Closed-walk bounds for the Kitaev model on a partly bond-decorated square-octagon lattice, K = (2, 1)

Spins 1/2, with their three Pauli matrices Γ, sit on the infinite square-octagon lattice with an extra site on each bond of one kind. Its 2D cell has six sites (A1 to A4, B1, B2), and B2(−1,0) is B2 shifted by (−1,0) cells. Each cell's eight bonds form two symmetry classes:
class 1, K₁ = 2: A1–A2, A1–A3, A2–A4, A3–A4 (original bonds, making squares)
class 2, K₂ = 1: A1–B1, A2–B2, A3–B2(−1,0), A4–B1(0,1) (making three-site paths)
A site uses a different Γ for each of its bonds in H = Σ K ΓᵢΓⱼ. Bound the ground-state energy per site, e, without assuming a flux sector.

Bounds are rounded outwards (lower ones down, upper ones up), and any percentage after “over” down. Gaps come from the printed bounds.

Kitaev's mapping turns H into free Majorana fermions with conserved bond signs uᵢⱼ = −uⱼᵢ = ±1. For the best signs, e = −⟨|ε|⟩/2, averaged over the eigenvalues ε of Mᵢⱼ = iKuᵢⱼ. Row sums show |ε| ≤ 5. The moments μₙ = ⟨εⁿ⟩ count closed walks, and odd loops cancel against their reverses. Let w₁ be the mean product of iu around these loops, from −1 (π flux) to 1:
w₁: A1–A2–A4–A3, one square a cell
With ΣK² = 9 at A1 and 2 at B1,
  μ₂ = 20/3
  μ₄ = 88 + (64/3)w₁
  μ₆ = 3968/3 + 640w₁
  μ₈ = 21344 + (42752/3)w₁

Cauchy–Schwarz gives e ≥ −√μ₂/2 ≥ −1.2910. An even polynomial that touches t = |ε| from above at 1 and 7/2 uses more:
  4655 + 6015t² − 480t⁴ + 16t⁶ − 10206t = (t − 1)²(2t − 7)²(95 + 36t + 4t²) ≥ 0.
Averaging gives 10206⟨|ε|⟩ ≤ 71033/3 for any flux. So e ≥ −71033/61236 > −1.1600.

For a trial sector, take u = 1 along each bond as listed, but −1 on A1–A3, repeated in every cell. Then w₁ = −1, and this sector has μ₄ = 200/3 and μ₆ = 2048/3. Hölder's inequality gives e ≤ −√(μ₂³/μ₄)/2 ≤ −1.0540, and polynomials under |ε| of degree 8, 12, 16, 20 and 60 give −1.0676, −1.1001, −1.1083, −1.1086 and −1.1124. An uncertified band sum is −1.1126.

Any even polynomial above |ε| on [0, 5] bounds e from below once every loop is given its worst flux. A linear program picks one of each degree, and Sturm's theorem checks it. The last two columns describe the uncertified optimum, and like the gap they use the loop relations.
degree | loop types | e ≥ | with loop relations | relative gap to −1.1124 | touches at t | w₁
2 | 0 | −1.2910 | −1.2910 | 16% | 2.6 | –
4 | 1 | −1.2504 | −1.2504 | 12% | 2.3, 5.0 | −1
6 | 1 | −1.1577 | −1.1577 | 4.1% | 1.1, 3.4 | −0.77
8 | 1 | −1.1362 | −1.1362 | 2.1% | 0.8, 3.3, 5.0 | −0.83
10 | 1 | −1.1194 | −1.1194 | 0.63% | 0.5, 3.1, 3.9 | −0.96
12 | 3 | −1.1194 | −1.1169 | 0.40% | 0.5, 3.1, 3.7, 5.0 | −0.96
14 | 4 | −1.1156 | −1.1151 | 0.24% | 0.4, 2.9, 3.3, 3.9 | −1.00
16 | 6 | −1.1153 | −1.1151 | 0.24% | 0.4, 2.9, 3.3, 3.7, 5.0 | −1.00
18 | 8 | −1.1152 | −1.1149 | 0.22% | 0.4, 1.7, 2.9, 3.3, 4.2 | −1
20 | 15 | −1.1149 | −1.1147 | 0.21% | 0.4, 1.4, 2.9, 3.3, 4.1, 5.0 | −1.00
The 158 loop relations at degree 20 are the linear inequalities that follow when two loops' signs fix that of a third.

The best lower bound is the table's entry for degree 20 with loop relations, from a separate polynomial that isn't printed. So −1.1147 ≤ e ≤ −1.1124. At degree 20 with the loop relations, w₁ ≥ −0.93 would force e ≥ −1.1122, so over 96% of those squares have π flux.